A moment bootstrap for the spinless model with two repulsions on the Union Jack lattice at n = 1/2

Spinless fermions move on an infinite two-dimensional lattice with sites A and B in each cell. Each cell's bonds, with the far end's cell offset in brackets, are of three types:
  α (half-diagonals): A–B, B–A(1,0), B–A(0,1), B–A(1,1), with t = 1, V = 4
  β (sides): A–A(1,0), A–A(0,1), with t = 0.5, V = 2
  γ (farther pairs): A–A(1,1), A–A(1,−1), with t = 0, V = 2
Coordination numbers are 12 for A, and 4 for B.

  H = Σ_bonds [−t T_ij + V q_i q_j],

with T_ij = c†_i c_j + h.c. and q_i = n_i − ½. There are n = 1/2 fermions per site, or 1 per cell, and e is the ground-state energy per site. Which families of operators raise the lower bound on e most?

Bounds on e are rounded outwards (lower ones down, upper ones up), and a tiny safety margin can shift even round values. Gaps and percentages come from the rounded bounds.

For any operators O_a, the matrix ⟨O_a† O_b⟩ is positive semidefinite. The expectation values (moments) of a ground state averaged over the symmetries of H obey this. So the least energy of all symmetric moments that do, and that have the given density, is a lower bound, which a sum of squares certifies. Sites are named by position, so B10 is site B of cell (1,0). The equations of motion
  [c(A11), H] = −[c(B00) + c(B01) + c(B10) + c(B11)] − 0.5 [c(A01) + c(A10) + c(A12) + c(A21)] + 2 [q(A00) + q(A01) + q(A02) + q(A10) + q(A12) + q(A20) + q(A21) + q(A22)] c(A11) + 4 [q(B00) + q(B01) + q(B10) + q(B11)] c(A11),
  [c(B00), H] = −[c(A00) + c(A01) + c(A10) + c(A11)] + 4 [q(A00) + q(A01) + q(A10) + q(A11)] c(B00)
suggest which O to try.

Positive density matrices on single bonds, kept throughout, give e ≥ −5.5001. At that optimum the amplitudes g = ⟨c†_i c_j⟩ around site A have Σg² = 8 × 0.500² + 4 × 0.000² ≈ 2.000, above Pauli's limit ⟨n⟩(1 − ⟨n⟩) = 0.500 × 0.500 ≈ 0.250. Operators are taken from windows: those of radius 0 to 2, counted in bonds, around the sites B00 A01 B01 A02 B02 A11 B11 A12 hold 8, 25 and 61 sites. Taking as O every c_i and c†_i in the largest window gives −3.8771. With windows of radius 0, 1 and 2 this bound is −4.0250, −3.8993 and −3.8771.

Upper bounds come from trial states. Uncorrelated sites, filled at random, have energy 0. A Hartree–Fock state with about equal densities on equivalent sites gives e ≤ −1.4206. Separate strips holding 13/16 of the bonds, in matrix-product states of bond dimension 50, give e ≤ −1.3791. A gap is the distance from a lower bound to −1.4206, relative to the energy 1.4206 gained over the uncorrelated sites.

Each round now tries every remaining family and keeps the best. One-site operators fill the window of radius 1, and the others that of radius 0, which has 16 bonds. Here a pair i, j is a bond; a triple i, j, k is any three connected sites; l is two bonds from i. Adjoints are included. The 7-site ρ is the density matrix of the sites B00 A01 B01 A02 B02 A11 A12. A ground state also has ⟨[H, O]⟩ = 0, which is tried for number-conserving O of low degree whose equation needs no new moments. Each entry is the rise of the rounded lower bound, in percent of the distance 2.4565 from −3.8771 to the upper bound, and 0 stands for anything under 0.05.
family | new moments at first | round 1 | round 2 | round 3
{n_i, c†_i c_j} | 80 | 87.6 | 0.4 | 0
c_i c_j | 22 | 35.7 | 0 | 0
q_i c_j | 204 | 89.7 | kept | kept
q_i q_j | 14 | 81.0 | 0.1 | 0
c†_i c_j c_k | 935 | 0 | 2.7 | kept
c_i c_j c_k | 193 | 81.0 | 0.7 | 0.4
c†_i c_l | 30 | 0 | 0 | 0
c_i c_l | 22 | 0 | 0 | 0
7-site ρ | 474 | 89.1 | 2.1 | 0.6
⟨[H, O]⟩ = 0 | 0 | no equations | 0 | 0
Once q_i c_j is in, the gain from c†_i c_j c_k grows from 0% to 2.7%. Most of what {n_i, c†_i c_j} offered in round 1 is also supplied by q_i c_j. Most of what 7-site ρ offered in round 1 is also supplied by q_i c_j.

In the ladder each row adds to those above it. The last columns are some uncertified means at one optimum. Sums and limits use their unrounded values.
added | moments | largest matrix | seconds for this solve alone | lower bound | gap | T_ij on α | q_i q_j on α | T_ij on β | q_i q_j on β | q_i q_j on γ | Σg² | Pauli's limit
bonds only | 8 | 2 | <0.1 | −5.5001 | 287% | 1.000 | −0.250 | 1.000 | −0.250 | −0.250 | 2.000 | 0.250
c_i | 54 | 61 | <0.1 | −3.8771 | 173% | 0.398 | −0.250 | 0.163 | −0.250 | −0.250 | 0.194 | 0.250
q_i c_j | 258 | 93 | 0.3 | −1.6740 | 18% | 0.347 | −0.116 | 0.130 | 0.037 | −0.032 | 0.151 | 0.250
c†_i c_j c_k | 1181 | 192 | 6 | −1.6077 | 13% | 0.327 | −0.121 | 0.136 | 0.047 | −0.005 | 0.135 | 0.249
7-site ρ | 1463 | 192 | 7 | −1.5923 | 12% | 0.339 | −0.116 | 0.144 | 0.038 | 0.005 | 0.146 | 0.249
all the others at once | 1547 | 192 | 8 | −1.5920 | 12% | 0.340 | −0.116 | 0.141 | 0.038 | 0.005 | 0.146 | 0.249

From the bound −1.5923 after round 3, leaving out c_i costs 0.1165; q_i c_j costs 0.0715; c†_i c_j c_k costs 0.0303; 7-site ρ costs 0.0154.

The gap 0.1714 of the best bound splits among the terms of H by the difference of their uncertified means:
term | coefficient per site | mean in the bound | in the best trial state | part of the gap
T_ij on α bonds | −2 | 0.33977 | 0.31604 | 0.0475
q_i q_j on α bonds | 8 | −0.11605 | −0.15598 | −0.3194
T_ij on β bonds | −0.5 | 0.14089 | 0.11483 | 0.0130
q_i q_j on β bonds | 2 | 0.03791 | 0.12771 | 0.1796
q_i q_j on γ bonds | 2 | 0.00533 | 0.13060 | 0.2505
These approximate parts add up to 0.1712.

Result: −1.5920 ≤ e ≤ −1.4206, a gap of 12%.